11 + 4 unequal charges on the sphere S² with the Yukawa repulsion exp(−2r)/r

15 classical particles lie on the unit sphere in ℝ³: 11 of kind A with charge q = 1 and 4 of kind B with charge q = 2. A pair at chord distance r has the energy qq′ times exp(−2r)/r. Enclose the lowest total energy E₀.

Bounds are rounded outwards (lower ones down, upper ones up). Unless stated otherwise, gaps come from the printed bounds, and shares of the gap are rounded so that they add up.

Write exp(−2r)/r as f(t), with t = x·y = 1 − r²/2. The zonal polynomials of S² are P₁ = t, P₂ = (3t² − 1)/2, P₃ = (5t³ − 3t)/2, P₄ = (35t⁴ − 30t² + 3)/8, … By the addition theorem, Σ_ij z_i z_j P_k(t_ij) ≥ 0 for any weights z.

First take z = q. Then any h = Σ c_k P_k ≤ f with c₁, c₂, … ≥ 0 gives E₀ ≥ [361c₀ − 27h(1)]/2, as Σq = 19 and Σq² = 27. That is the Delsarte–Yudin problem for M = 361/27 ≈ 13.37 equal particles. If their low multipoles vanished, a particle's partners would have Σ t^j = M⟨t^j⟩ − 1, with the uniform average ⟨t^j⟩, that is −1, 3.4568, −1, 1.6741, −1, 0.9101, … The best h of degree m touches f at the nodes t of their Gauss or Radau rule, with weights w, and proves 13.5 Σ w f. The table uses the unrounded t and w.
m | t (w) | f(t) | lower bound
1 | −0.081 (12.37) | 0.03594 | 6.00
2 | −1 (3.02), 0.216 (9.35) | 0.009158, 0.06528 | 8.61
3 | −0.630 (5.88), 0.416 (6.49) | 0.01497, 0.1066 | 10.53
4 | −1 (1.21), −0.412 (5.81), 0.486 (5.35) | 0.009158, 0.02066, 0.1298 | 11.146
5 | −0.879 (2.19), −0.310 (5.17), 0.503 (5.02) | 0.01068, 0.02424, 0.1366 | 11.260

A single h touches f at the same t for all pairs, whatever their charges. Instead give pairs of the kinds a and b their own h_ab = c_ab + Σ G_k[a, b] P_k ≤ f. If the matrices G_k are positive semidefinite, each multipole term T_k = ½ Σ_ij q_i q_j G_k[a_i, a_j] P_k(t_ij) is nonnegative, and E is a constant plus Σ_pairs qq′(f − h_ab) + Σ T_k. A certificate of degree 4, checked in interval arithmetic, is
h_AA = 0.10855 + 0.2105 P₁ + 0.1786 P₂ + 0.1079 P₃ + 0.0404 P₄
h_AB = 0.10025 + 0.1807 P₁ + 0.1407 P₂ + 0.0728 P₃ + 0.0217 P₄
h_BB = 0.09115 + 0.1552 P₁ + 0.1109 P₂ + 0.0494 P₃ + 0.0117 P₄
The G_k pass an exact positivity test, with determinants 1.7×10⁻⁵, 1.0×10⁻⁵, 3.0×10⁻⁵, 1.8×10⁻⁶. The constant is qq′c_ab for each pair, less ½q² Σ_k G_k[a, a] for each particle:
E₀ ≥ 55 × 0.10855 + 88 × 0.10025 + 24 × 0.09115 − 5.5 × 0.5374 − 8 × 0.3272 = 11.40655.

Semidefinite programs give the best certificates. The middle columns are the dual optimum's nearest shell with at least 0.05 partners, as t (partners), and are uncertified.
degree | A around A | A around B | B around B | lower bound | seconds
1 | −0.037 (10) | −0.09 (11) | −0.145 (3) | 6.02 | 0.08
2 | 0.278 (7.95) | 0.202 (7.65) | 0.12 (2.71) | 8.67 | 0.1
4 | 0.585 (4.14) | 0.46 (4.72) | 0.321 (1.62) | 11.416 | 0.2
5 | 0.63 (3.21) | 0.477 (5.09) | 0.309 (1.17) | 11.6503 | 0.3
6 | 0.619 (3.11) | 0.495 (5.19) | 0.337 (0.74) | 11.6718 | 0.3
10 | 0.622 (3) | 0.496 (5.34) | 0.353 (0.55) | 11.6812 | 0.6
18 | 0.621 (2.99) | 0.496 (5.36) | 0.353 (0.52) | 11.6817 | 1.1

The best of 800 numerical descents (point group Cs) has its nearest pairs in these ranges (up to four in a row).
pairs | t (partners) | energy of all such pairs
A around A | 0.64 to 0.56 (3.27), 0.003 (0.18), −0.07 to −0.2 (2.91), −0.29 (0.36) | 4.50943
A around B | 0.56 to 0.47 (4.25), 0.39 (0.5), −0.13 to −0.28 (3.75), −0.37 (0.5) | 6.14962
B around B | 0.39 (1), −0.44 (1), −0.61 (0.5), −0.91 (0.5) | 1.05006
So 11.6817 ≤ E₀ ≤ 11.7092. Relative to the upper bound, the gap is 3.8% with a single h of degree 5, and with matrices 49% at degree 1, 26% at 2, 2.5% at 4, 0.50% at 5, 0.32% at 6, 0.24% at 10 and 0.23% at 18.

From unrounded values, the last gap comes from f − h on AB pairs (31%), T₆ (12%), f − h on AA pairs (11%), T₇ (9%) and other terms, each no larger (37% in all). In the degree-18 certificate, the top eigenvectors of G₁, G₂, …, times the charges, weight a B 1.66, 1.5, 1.26, 0.95, 0.48, −0.6 times as much as an A, against the charge ratio 2.